Local energies for hard-core bosons on a pentagonal bipyramid

The bonds ⟨ij⟩ are 1–2, 1–5, 1–6, 1–7, 2–3, 2–6, 2–7, 3–4, 3–6, 3–7, 4–5, 4–6, 4–7, 5–6, 5–7. N bosons, at most one to a site, have H = Σ [V nᵢnⱼ − t(bᵢ†bⱼ + bⱼ†bᵢ)]. Enclose the lowest eigenvalue E₀ for
  (a) N = 4; t = 1; V = 6
  (b) N = 4; t = 1; V = −4
  (c) N = 4; t = 1; V = 2

Bounds are rounded outwards (lower ones down, upper ones up). Percentages come from the rounded numbers as printed.

(a) No off-diagonal element is positive, so by Perron–Frobenius some ground state is nonnegative and has every symmetry. Up to the site permutations (1 2 3 4 5), (6 7) and (1 2)(3 5), the amplitudes (with their weights) are ψ₁ on 1111000 (5), ψ₂ on 1110010 (10), ψ₃ on 1101010 (10), ψ₄ on 1100011 (5), ψ₅ on 1010011 (5). The weight w counts the configurations that share an amplitude. H is symmetric for the squared norm Σ wψ², and ⟨H⟩ = Σ wψ(Hψ)/Σ wψ². On the amplitudes, H acts as
  (Hψ)₁ = 16ψ₁ − 4ψ₂ − 4ψ₃
  (Hψ)₂ = −2ψ₁ + 30ψ₂ − 2ψ₃ − 2ψ₄ − ψ₅
  (Hψ)₃ = −2ψ₁ − 2ψ₂ + 22ψ₃ − ψ₄ − 2ψ₅
  (Hψ)₄ = −4ψ₂ − 2ψ₃ + 30ψ₄ − 2ψ₅
  (Hψ)₅ = −2ψ₂ − 4ψ₃ − 2ψ₄ + 22ψ₅
The row sums are 8, 23, 15, 22, 14, so E₀ ≥ 8 (Gershgorin).

For any positive ψ, the lowest level is a weighted average of the entry-by-entry ratios Hψ/ψ, as the overlap of ψ with that nonnegative ground state shows. So the least ratio is a lower bound (Barta), while ⟨H⟩ is an upper bound. ψ = (4, 1, 2, 1, 2) gives Hψ = (52, 14, 29, 18, 32), with ratios 13, 14, 14.5, 18, 16. The least gives E₀ ≥ 13, and ⟨H⟩ = (1040 + 140 + 580 + 90 + 320)/(80 + 10 + 40 + 5 + 20) = 14.

ψ = (19, 4, 7, 3, 5) gives Hψ = (260, 57, 95, 50, 68), with ratios of about 13.68, 14.25, 13.57, 16.67, 13.6. The least gives E₀ ≥ 95/7 ≥ 13.5714, and ⟨H⟩ = (24700 + 2280 + 6650 + 750 + 1700)/(1805 + 160 + 490 + 45 + 125) = 7216/525 ≤ 13.7448.

ψ = (84, 17, 31, 11, 22) gives Hψ = (1152, 236, 425, 156, 304), with ratios of about 13.71, 13.88, 13.71, 14.18, 13.82. The least gives E₀ ≥ 425/31 ≥ 13.7096, and ⟨H⟩ = (483840 + 40120 + 131750 + 8580 + 33440)/(35280 + 2890 + 9610 + 605 + 2420) ≤ 13.7335.

Hence 13.7096 ≤ E₀ ≤ 13.7335, a gap of 0.56% of the trial energy's depth below the best unsymmetrized configuration (at 18). Numerically (uncertified) E₀ ≈ 13.7331, so the lower bound has 98% of the slack.

(b) Now
  (Hψ)₁ = −14ψ₁ − 4ψ₂ − 4ψ₃
  (Hψ)₂ = −2ψ₁ − 20ψ₂ − 2ψ₃ − 2ψ₄ − ψ₅
  (Hψ)₃ = −2ψ₁ − 2ψ₂ − 18ψ₃ − ψ₄ − 2ψ₅
  (Hψ)₄ = −4ψ₂ − 2ψ₃ − 20ψ₄ − 2ψ₅
  (Hψ)₅ = −2ψ₂ − 4ψ₃ − 2ψ₄ − 18ψ₅
The row sums are −22, −27, −25, −28, −26, so E₀ ≥ −28.

ψ = (3, 5, 4, 6, 5) gives Hψ = (−78, −131, −104, −158, −128), with ratios of about −26, −26.2, −26, −26.33, −25.6. The least gives E₀ ≥ −79/3 ≥ −26.3334, and ⟨H⟩ = (−1170 − 6550 − 4160 − 4740 − 3200)/(45 + 250 + 160 + 180 + 125) = −991/38 ≤ −26.0789.

ψ = (8, 13, 10, 16, 12) gives Hψ = (−204, −340, −262, −416, −314), with ratios of about −25.5, −26.15, −26.2, −26, −26.17. The least gives E₀ ≥ −131/5 = −26.2, and ⟨H⟩ = (−8160 − 44200 − 26200 − 33280 − 18840)/(320 + 1690 + 1000 + 1280 + 720) = −4356/167 ≤ −26.0838.

ψ = (41, 70, 54, 85, 65) gives Hψ = (−1070, −1825, −1409, −2218, −1696), with ratios of about −26.10, −26.07, −26.09, −26.09, −26.09. The least gives E₀ ≥ −1070/41 ≥ −26.0976, and ⟨H⟩ = (−219350 − 1277500 − 760860 − 942650 − 551200)/(8405 + 49000 + 29160 + 36125 + 21125) ≤ −26.0860.

Hence −26.0976 ≤ E₀ ≤ −26.0860, a gap of 0.19% of the trial energy's depth below the best unsymmetrized configuration (at −20). Numerically E₀ ≈ −26.08603, so the lower bound has over 99% of the slack.

(c) Now
  (Hψ)₁ = 4ψ₁ − 4ψ₂ − 4ψ₃
  (Hψ)₂ = −2ψ₁ + 10ψ₂ − 2ψ₃ − 2ψ₄ − ψ₅
  (Hψ)₃ = −2ψ₁ − 2ψ₂ + 6ψ₃ − ψ₄ − 2ψ₅
  (Hψ)₄ = −4ψ₂ − 2ψ₃ + 10ψ₄ − 2ψ₅
  (Hψ)₅ = −2ψ₂ − 4ψ₃ − 2ψ₄ + 6ψ₅
The row sums are −4, 3, −1, 2, −2, so E₀ ≥ −4.

ψ = (4, 2, 3, 2, 3) gives Hψ = (−4, −1, −2, 0, −2), with ratios of about −1, −0.5, −0.67, 0, −0.67. The least gives E₀ ≥ −1, and ⟨H⟩ = (−80 − 20 − 60 − 30)/(80 + 40 + 90 + 20 + 45) = −38/55 ≤ −0.6909.

ψ = (17, 8, 12, 8, 12) gives Hψ = (−12, −6, −10, 0, −8), with ratios of about −0.71, −0.75, −0.83, 0, −0.67. The least gives E₀ ≥ −5/6 ≥ −0.8334, and ⟨H⟩ = (−1020 − 480 − 1200 − 480)/(1445 + 640 + 1440 + 320 + 720) = −636/913 ≤ −0.6966.

ψ = (66, 31, 47, 29, 46) gives Hψ = (−48, −20, −33, −20, −32), with ratios of about −0.73, −0.65, −0.70, −0.69, −0.70. The least gives E₀ ≥ −8/11 ≥ −0.7273, and ⟨H⟩ = (−15840 − 6200 − 15510 − 2900 − 7360)/(21780 + 9610 + 22090 + 4205 + 10580) ≤ −0.7003.

Hence −0.7273 ≤ E₀ ≤ −0.7003, a gap of 0.40% of the trial energy's depth below the best unsymmetrized configuration (at 6). Numerically E₀ ≈ −0.7004, so the lower bound has over 99% of the slack.